Temple's bound for H₆⁵⁺ as a piece of the diamond lattice

Nuclei 1–6, each of charge 1, are fixed at (0,2,0), (1,1,1), (1,3,3), (2,0,0), (2,2,2) and (3,1,3), in units of 4/√3. An electron in ℝ³, at distances r₁, …, r₆ from them, has H = −½Δ − 1/r₁ − … − 1/r₆ in atomic units. We enclose its ground energy E from a trial function's mean ⟨H⟩ and variance σ².

Bounds are rounded outwards (lower ones down, upper ones up), and gaps come from the printed numbers. Each basis's ⟨H⟩ and Eckart's numerator are rounded up, and ρ and Eckart's denominator down.

The point group C₂h makes the sites within {1,3,4,6} and {2,5} equivalent. The distances, which the sums use unrounded, are
site | to 1 | to 2 | to 3 | to 4 | to 5 | to 6 | others' charge/distance, summed | ⟨H⟩ in its 1s orbital
1 | 0 | 4 | 7.66 | 6.53 | 6.53 | 10.1 | 0.786 | −1.29
2 | 4 | 0 | 6.53 | 4 | 4 | 6.53 | 1.06 | −1.55

The ground state has no node, so the group leaves it unchanged, and all trial functions below are invariant too. If ρ is at most the next level of that symmetry, then ⟨(H−E)(H−ρ)⟩ ≥ 0, so E ≥ ⟨H⟩ − σ²/(ρ − ⟨H⟩) once ⟨H⟩ < ρ. Birman–Schwinger with N Sturmian shells on each of the 6 sites and a bounded tail certifies these floors under the first three such levels:
N | lowest | second | third | time
2 | −3.56 | −3.56 | −2.38 | 50 ms
4 | −2.04 | −2.01 | −1.38 | 40 ms
6 | −1.71 | −1.54 | −1.14 | 0.1 s
8 | −1.64 | −1.38 | −1.09 | 0.4 s
12 | −1.62 | −1.31 | −1.07 | 5.0 s
13 | −1.613 | −1.304 | −1.064 | 8.5 s
So take ρ = −1.31.

As a first trial function u, add up
e^(−0.4rᵢ²) + e^(−2.5rᵢ²) for i = 1,3,4,6;
2e^(−0.08rᵢ²) + 10e^(−0.4rᵢ²) + 8e^(−2.5rᵢ²) for i = 2,5.
With T = −½Δ and V = T − H, normalized u has ⟨T⟩ = 0.373, ⟨V⟩ = 1.956, ‖Tu‖² = 0.623, 2⟨Tu,Vu⟩ = 2.490 and ⟨V²⟩ = 4.582. So ⟨H⟩ is in [−1.583, −1.582] and σ² = ‖Hu‖² − ⟨H⟩² ≈ 0.623 − 2.490 + 4.582 − 2.506, from unrounded integrals, is at most 0.210, which gives E ≥ −1.583 − 0.210/0.272 ≥ −2.36.

Now give each site Gaussians with exponents 0.02×2.5ʲ, j = 0–31 for s, 1–10 for p, 1–6 for d and 2–4 for f, and keep their combinations of that symmetry; the interval integrals take 16 s. Temple uses the Ritz vector, and Lehmann's bound is Temple's maximized over the basis, which grows in j or in angular momentum, whichever gives the smaller σ². The split is the percentage of σ² within 0.12 of a site, from 0.12 to 1.2, and beyond 1.2 (uncertified).
basis | size | ⟨H⟩ | σ² ≤ | split | Temple | Lehmann | its gap/(−E)
s, j≤3 | 8 | −1.546 | 0.237 | 35/54/11 | −2.56 | −2.31 | 48%
s, j≤6 | 14 | −1.594 | 0.188 | 83/14/3 | −2.26 | −2.05 | 28%
s, j≤10 | 22 | −1.595 | 0.0442 | 83/4/13 | −1.76 | −1.74 | 9.0%
s, j≤15 | 32 | −1.5960 | 0.0111 | 35/12/53 | −1.635 | −1.635 | 2.4%
sp, j≤15 | 82 | −1.6050 | 0.00453 | 82/3/15 | −1.621 | −1.620 | 0.93%
sp, j≤20 | 92 | −1.60502 | 0.00126 | 34/12/54 | −1.6093 | −1.6088 | 0.24%
spd, j≤20 | 140 | −1.60541 | 0.000567 | 71/6/23 | −1.6074 | −1.6072 | 0.11%
spd, j≤25 | 150 | −1.605410 | 0.000222 | 25/15/60 | −1.60617 | −1.60600 | 0.037%
spdf, j≤25 | 183 | −1.605455 | 6.19×10⁻⁵ | 67/10/23 | −1.60567 | −1.60564 | 0.012%
spdf, j≤31 | 195 | −1.6054558 | 2.66×10⁻⁵ | 24/22/54 | −1.605546 | −1.605513 | 0.0036%
In the last row Temple's bound is 2.66×10⁻⁵/0.295 ≈ 9.0×10⁻⁵ under ⟨H⟩, and beats the Sturmian floor −1.613.

Raising the top exponent from 4.9 to 191 divides σ² by 4.3 and lifts Temple's bound by 0.50, while the unrounded ⟨H⟩ moves by 0.002. A missing cusp costs variance in proportion to (charge × ψ)² at the site. The best ψ has |ψ| = 0.039 at {1,3,4,6} and |ψ| = 0.37 at {2,5}, which, counting every site, predicts shares of 2% and 98%; within 0.12 of the sites, the row s, j≤10 has 2% and 98%.

Leaving out some of the 195 functions moves the two unrounded bounds as follows:
left out | ⟨H⟩ rises by | Lehmann falls by
j>10 | 7.1×10⁻⁶ | 0.10
exponents up to 0.05 | 1.3×10⁻⁶ | 6.3×10⁻⁶
p | 0.0016 | 0.0061
d | 0.00026 | 0.0012
f | 4.5×10⁻⁵ | 0.00036
those on {1,3,4,6} | 0.0019 | 0.0015
those on {2,5} | 0.12 | 0.23

The second level's floor from N = 4, −2.01, is under E itself and can't serve as ρ. With ρ = −1.54 from N = 6, Temple's last gap would be 0.00041 in place of 9.0×10⁻⁵. Ignoring symmetry, ρ couldn't exceed the first excited level, about −1.5149 (uncertified), which would widen the gap at least 3.2-fold. Lehmann's method with two levels under ρ = −1.07 gives E ≥ −1.605487. Its floor for the second level of this symmetry, with the second Ritz value, puts that level in [−1.284998, −1.284945], which is [0.320457, 0.320542] above E. By Eckart's inequality, at most (⟨H⟩ − E)/(ρ − E) ≤ 3.2×10⁻⁵/0.295 ≤ 0.00011 of the last Ritz vector's squared norm lies outside the true state. Altogether −1.605487 ≤ E ≤ −1.6054558.